Sharing the field among bonds: the XYZ model in a field on an open chain of four sites

Each site has a spin ½ with Pauli matrices X, Y, Z, and a string is a product of these. Enclose the lowest eigenvalue E₀ of
  (a) H = −5X₁X₂ − Y₁Y₂ − Z₁Z₂ − 2X₂X₃ − Y₂Y₃ + Z₂Z₃ − 5X₃X₄ − Y₃Y₄ − Z₃Z₄ − 2Z₁ − 2Z₂ − 2Z₃ − 2Z₄
  (b) H = 3X₁X₂ − 2Y₁Y₂ − Z₁Z₂ − 4X₂X₃ − Z₂Z₃ + 3X₃X₄ − 2Y₃Y₄ − Z₃Z₄ − 4Z₁ − Z₂ − Z₃ − 4Z₄
  (c) H = −2X₁X₂ − Y₁Y₂ + 2Z₁Z₂ + 4X₂X₃ + Y₂Y₃ − 2X₃X₄ − Y₃Y₄ + 2Z₃Z₄ − 6Z₁ − 2Z₂ − 2Z₃ − 6Z₄

Bounds are rounded outwards (lower ones down, upper ones up). Percentages come from the rounded numbers as printed.

(a) Giving each term its own lowest eigenvalue, E₀ ≥ −26. On one bond, ZZ = q = ±1 is conserved, so YY = −qXX and the second Z is q times the first. That leaves two anticommuting strings, so xXX + yYY + zZZ with fields −b and −b′ has the lowest level qz − √((x − qy)² + (b + qb′)²), listed below for q = 1 and then −1. Each site's field may be divided among its bonds so as to raise the total. Split H into the left sides of
  −5X₁X₂ − Y₁Y₂ − Z₁Z₂ − 2Z₁ ≥ min(−1 − √(4² + 2²), 1 − √(6² + 2²)) = −1 − 2√5
  −2X₂X₃ − Y₂Y₃ + Z₂Z₃ − 2Z₂ − 2Z₃ ≥ min(1 − √(1² + 4²), −1 − √(3² + 0²)) = −4
  −5X₃X₄ − Y₃Y₄ − Z₃Z₄ − 2Z₄ ≥ −1 − 2√5
So E₀ ≥ −6 − 4√5 ≥ −14.9443.

For an upper bound, take these blocks side by side (unnormalized, with Z = 1 on ↑):
  2|↑↑⟩ + |↑↓⟩ + |↓↑⟩ + |↓↓⟩ on sites 1 and 2, with ⟨Z₁⟩ = ⟨Z₂⟩ = ⟨Z₁Z₂⟩ = 3/7, ⟨X₂⟩ = ⟨X₁X₂⟩ = 6/7, ⟨Y₂⟩ = 0, ⟨Y₁Y₂⟩ = −2/7
  2|↑↑⟩ + |↑↓⟩ + |↓↑⟩ + |↓↓⟩ on sites 3 and 4, with ⟨X₃⟩ = ⟨X₃X₄⟩ = 6/7, ⟨Y₃⟩ = 0, ⟨Z₃⟩ = ⟨Z₄⟩ = ⟨Z₃Z₄⟩ = 3/7, ⟨Y₃Y₄⟩ = −2/7
A term's mean is the product of its parts' means in the blocks. This gives ⟨H⟩ = −5·(6/7) + 2/7 − 3/7 − 2·(6/7)·(6/7) + (3/7)·(3/7) − 5·(6/7) + 2/7 − 3/7 − 2·(3/7) − 2·(3/7) − 2·(3/7) − 2·(3/7) = −95/7 ≤ −13.5714.

Hence −14.9443 ≤ E₀ ≤ −13.5714, a gap of 10% of the trial energy's depth below the spectrum's mean (at 0). Numerically (uncertified) E₀ ≈ −13.8254, so the lower bound has 81% of the slack.

(b) Term by term, E₀ ≥ −27. Split H into the left sides of
  3X₁X₂ − 2Y₁Y₂ − Z₁Z₂ − 4Z₁ + (1/2)Z₂ ≥ min(−1 − √(5² + (7/2)²), 1 − √(1² + (9/2)²)) = −1 − √149/2
  −4X₂X₃ − Z₂Z₃ − (3/2)Z₂ − (3/2)Z₃ ≥ min(−1 − √(4² + 3²), 1 − √(4² + 0²)) = −6
  3X₃X₄ − 2Y₃Y₄ − Z₃Z₄ + (1/2)Z₃ − 4Z₄ ≥ −1 − √149/2
So E₀ ≥ −8 − √149 ≥ −20.2066.

For an upper bound, start from the state with Z₁ = X₂X₃ = Z₂Z₃ = Z₄ = 1. With c = cos θ and s = sin θ, U = exp(iθG/2) has U†PU = cP + i·sPG if P anticommutes with G. Apply U in turn for
  G = X₂Y₃, c₁ = 21/29, s₁ = 20/29
  G = Y₁X₂, c₂ = 4/5, s₂ = 3/5
  G = X₃Y₄, c₃ = 4/5, s₃ = 3/5
  G = Z₁Y₂X₃, c₄ = 40/41, s₄ = 9/41
Only products of the fixed strings have nonzero means in the starting state, so ⟨X₁X₂⟩ = −s₂ = −3/5, ⟨Y₁Y₂⟩ = s₁s₂c₄ + c₁s₂s₄ = 2967/5945, ⟨Z₁Z₂⟩ = ⟨Z₃Z₄⟩ = s₁c₄ + c₁s₄ = 989/1189, ⟨X₂X₃⟩ = c₁c₄ − s₁s₄ = 660/1189, ⟨Z₂Z₃⟩ = c₂c₃ = 16/25, ⟨X₃X₄⟩ = −s₃ = −3/5, ⟨Y₃Y₄⟩ = s₁s₃c₄ + c₁s₃s₄ = 2967/5945, ⟨Z₁⟩ = c₂ = 4/5, ⟨Z₂⟩ = s₁c₂c₄ + c₁c₂s₄ = 3956/5945, ⟨Z₃⟩ = s₁c₃c₄ + c₁c₃s₄ = 3956/5945, ⟨Z₄⟩ = c₃ = 4/5. This gives ⟨H⟩ = 3·(−3/5) − 2·(2967/5945) − 989/1189 − 4·(660/1189) − 16/25 + 3·(−3/5) − 2·(2967/5945) − 989/1189 − 4·(4/5) − 3956/5945 − 3956/5945 − 4·(4/5) ≤ −17.8511.

Hence −20.2066 ≤ E₀ ≤ −17.8511, a gap of 13% of the trial energy's depth below the spectrum's mean (at 0). Numerically E₀ ≈ −17.8991, so the lower bound has 98% of the slack.

(c) Term by term, E₀ ≥ −31. Split H into the left sides of
  −2X₁X₂ − Y₁Y₂ + 2Z₁Z₂ − 6Z₁ − (5/2)Z₂ ≥ min(2 − √(1² + (17/2)²), −2 − √(3² + (7/2)²)) = −2 − √85/2
  4X₂X₃ + Y₂Y₃ + (1/2)Z₂ + (1/2)Z₃ ≥ min(−√(3² + 1²), −√(5² + 0²)) = −5
  −2X₃X₄ − Y₃Y₄ + 2Z₃Z₄ − (5/2)Z₃ − 6Z₄ ≥ −2 − √85/2
So E₀ ≥ −9 − √85 ≥ −18.2196.

For an upper bound, start from the state with Z₁ = Z₄ = 1, X₂X₃ = Y₂Y₃ = −1. Apply U in turn for
  G = X₃Y₄, c₁ = 24/25, s₁ = −7/25
  G = Y₁X₂, c₂ = 24/25, s₂ = −7/25
Then ⟨X₁X₂⟩ = −s₂ = 7/25, ⟨Y₁Y₂⟩ = ⟨Z₁Z₂⟩ = ⟨Y₃Y₄⟩ = ⟨Z₃Z₄⟩ = ⟨Z₂⟩ = ⟨Z₃⟩ = 0, ⟨X₂X₃⟩ = −1, ⟨Y₂Y₃⟩ = −c₁c₂ = −576/625, ⟨X₃X₄⟩ = −s₁ = 7/25, ⟨Z₁⟩ = c₂ = 24/25, ⟨Z₄⟩ = c₁ = 24/25. This gives ⟨H⟩ = −2·(7/25) + 4·(−1) − 576/625 − 2·(7/25) − 6·(24/25) − 6·(24/25) = −17.5616.

Hence −18.2196 ≤ E₀ ≤ −17.5616, a gap of 3.7% of the trial energy's depth below the spectrum's mean (at 0). Numerically E₀ ≈ −17.7909, so the lower bound has 65% of the slack.